Ground-state bootstrap of a Kerr oscillator with three-photon driving

A bosonic mode a has, with no cut-off on the number of quanta,
  H = a†²a² − 4a†a − 0.25(a†³ + a³).
Bound its lowest eigenvalue E₀ on both sides.

Bounds, including derived ones, are rounded outwards (lower ones down, upper ones up). Widths, growth factors and percentages come from the printed numbers, and keep two significant digits.

H conserves a†a modulo 3. Means are taken in a ground state, averaged over all phase rotations that fix H and complex conjugation, so they are real. The equation of motion is
  [a, H] = 2a†a² − 0.75a†² − 4a
For y(m, n) = ⟨a†ᵐaⁿ⟩, stationarity is the recursion
  2(m − n) y(m + 1, n + 1) + 0.75n y(m + 2, n − 1) − 0.75m y(m − 1, n + 2) + (m − n)(m + n − 5) y(m, n) + 0.75n(n − 1) y(m + 1, n − 2) − 0.75m(m − 1) y(m − 2, n + 1) + 0.25n(n − 2)(n − 1) y(m, n − 3) − 0.25m(m − 2)(m − 1) y(m − 3, n) = 0
Some of its first cases, as ⟨[O, H]⟩ = 0, are
  O = a³: 6⟨a†a⁴⟩ − 2.25⟨a†²a²⟩ − 6⟨a³⟩ − 4.5⟨a†a⟩ − 1.5 = 0
  O = a†a⁴: 6⟨a†²a⁵⟩ + 0.75⟨a⁶⟩ − 3⟨a†³a³⟩ − 9⟨a†²a²⟩ − 6⟨a†a⟩ = 0
No operator lowers the ground energy, so ⟨O†[H, O]⟩ ≥ 0:
  O = a: −2⟨a†²a²⟩ + 0.75⟨a³⟩ + 4⟨a†a⟩ ≥ 0
  O = a†: 2⟨a†²a²⟩ − 0.75⟨a³⟩ − 4 ≥ 0
  O = a†a: 2.25⟨a³⟩ ≥ 0
  O = a²: −4⟨a†³a³⟩ + 1.5⟨a†a⁴⟩ + 6⟨a†²a²⟩ + 1.5⟨a³⟩ ≥ 0
  O = a†²: 4⟨a†³a³⟩ − 1.5⟨a†a⁴⟩ + 18⟨a†²a²⟩ − 4.5⟨a³⟩ − 12 ≥ 0

For a short certificate, H equals −8.7 + Σ v†Gv, where the positive pivots of G's Gaussian elimination show that it is a sum of squares:
  v = (a†a, 1), G = [0.8, −2.565; −2.565, 8.37], pivots ≈ 0.80, 0.15
    v†Gv = 0.8a†²a² − 4.33a†a + 8.37
  v = (a², a†), G = [0.2, −0.25; −0.25, 0.33], pivots ≈ 0.20, 0.018
    v†Gv = 0.2a†²a² − 0.25(a†³ + a³) + 0.33a†a + 0.33
So E₀ ≥ −8.7. With squares only, the optimum has ⟨(a†a − 3)(a†a − 4)⟩ = −0.15, which no whole number of quanta allows. Imposing (a†a − 2)(a†a − 3) ≥ 0, (a†a − 3)(a†a − 4) ≥ 0 and (a†a − 4)(a†a − 5) ≥ 0, chosen near the mean number of quanta that diagonalization gives, closes 1.7% of its distance from the best upper bound found below.

By themselves, squares O†O with O above degree 2 add nothing, since their leading terms can't cancel. They count in the rows that impose both ⟨O†O⟩ ≥ 0 and ⟨O†[H, O]⟩ ≥ 0, which do not use the products. The table has the least and greatest ⟨H⟩ that the constraints allow, for all O up to a degree, from exactly checked semidefinite duals. The width between them is relative to 0.949, the best upper bound's gain over the best coherent state, whose energy is about −5.736.

constraints | free moments | lower | upper | width | seconds
squares only | 3 | −8.480 | none | — | 0.02
squares and such products | 3 | −8.450 | none | — | 0.02
both, degree 2 | 4 | −8.480 | −2.129 | 6.7 | 0.04
both, degree 3 | 6 | −7.031 | −3.956 | 3.2 | 0.05
both, degree 4 | 8 | −6.771 | −5.770 | 1.1 | 0.08
both, degree 5 | 9 | −6.6893 | −6.555 | 0.14 | 0.09
both, degree 6 | 11 | −6.684738912 | −6.650 | 0.037 | 0.2
both, degree 7 | 13 | −6.684738912 | −6.684738911 | 1.1×10⁻⁹ | 0.3

A trial state with 70 oscillator states gives E₀ ≤ −6.684738911. With constraints left out at degree 6, and a looser tolerance that alone can cost up to 10⁻⁸, each bound's distance from the opposite end of the best interval, [−6.684738912, −6.684738911], grows by the factor in brackets:

restriction | lower | upper
O above degree 2 only annihilates | −7.477 (×7.9×10⁸) | −2.129 (×130)
O above degree 2 has at most one creation operator | −7.019 (×3.3×10⁸) | −5.428 (×36)
⟨O†[H, O]⟩ ≥ 0 only to degree 5, stationarity kept | −6.684738916 (×5.0) | −6.644 (×1.2)
⟨O†O⟩ only to degree 5 | −6.684738916 (×5.0) | −6.580 (×3.0)

With ⟨H⟩ at most the trial state's energy, the constraints bound other means, beside uncertified values.

mean of | certified at degree 6 | an optimum with squares only
a†a | [3.13059, 3.13060] | 3.18
a†²a² | [7.20362, 7.20363] | 6.94

The best coherent state, rounded to a = 1.6, gives E₀ ≤ −5.734. On the Fock states |0⟩, |3⟩, |6⟩, |9⟩,
  H = [0, −0.25√6, 0, 0; −0.25√6, −6, −0.5√30, 0; 0, −0.5√30, 6, −1.5√14; 0, 0, −1.5√14, 36],
and the vector (0.09, 1, 0.23, 0.03) gives E₀ ≤ −6.68390. The ratio ⟨a†²a²⟩/⟨a†a⟩² is in [0.7350, 0.7351], so the number distribution is narrower than Poisson's.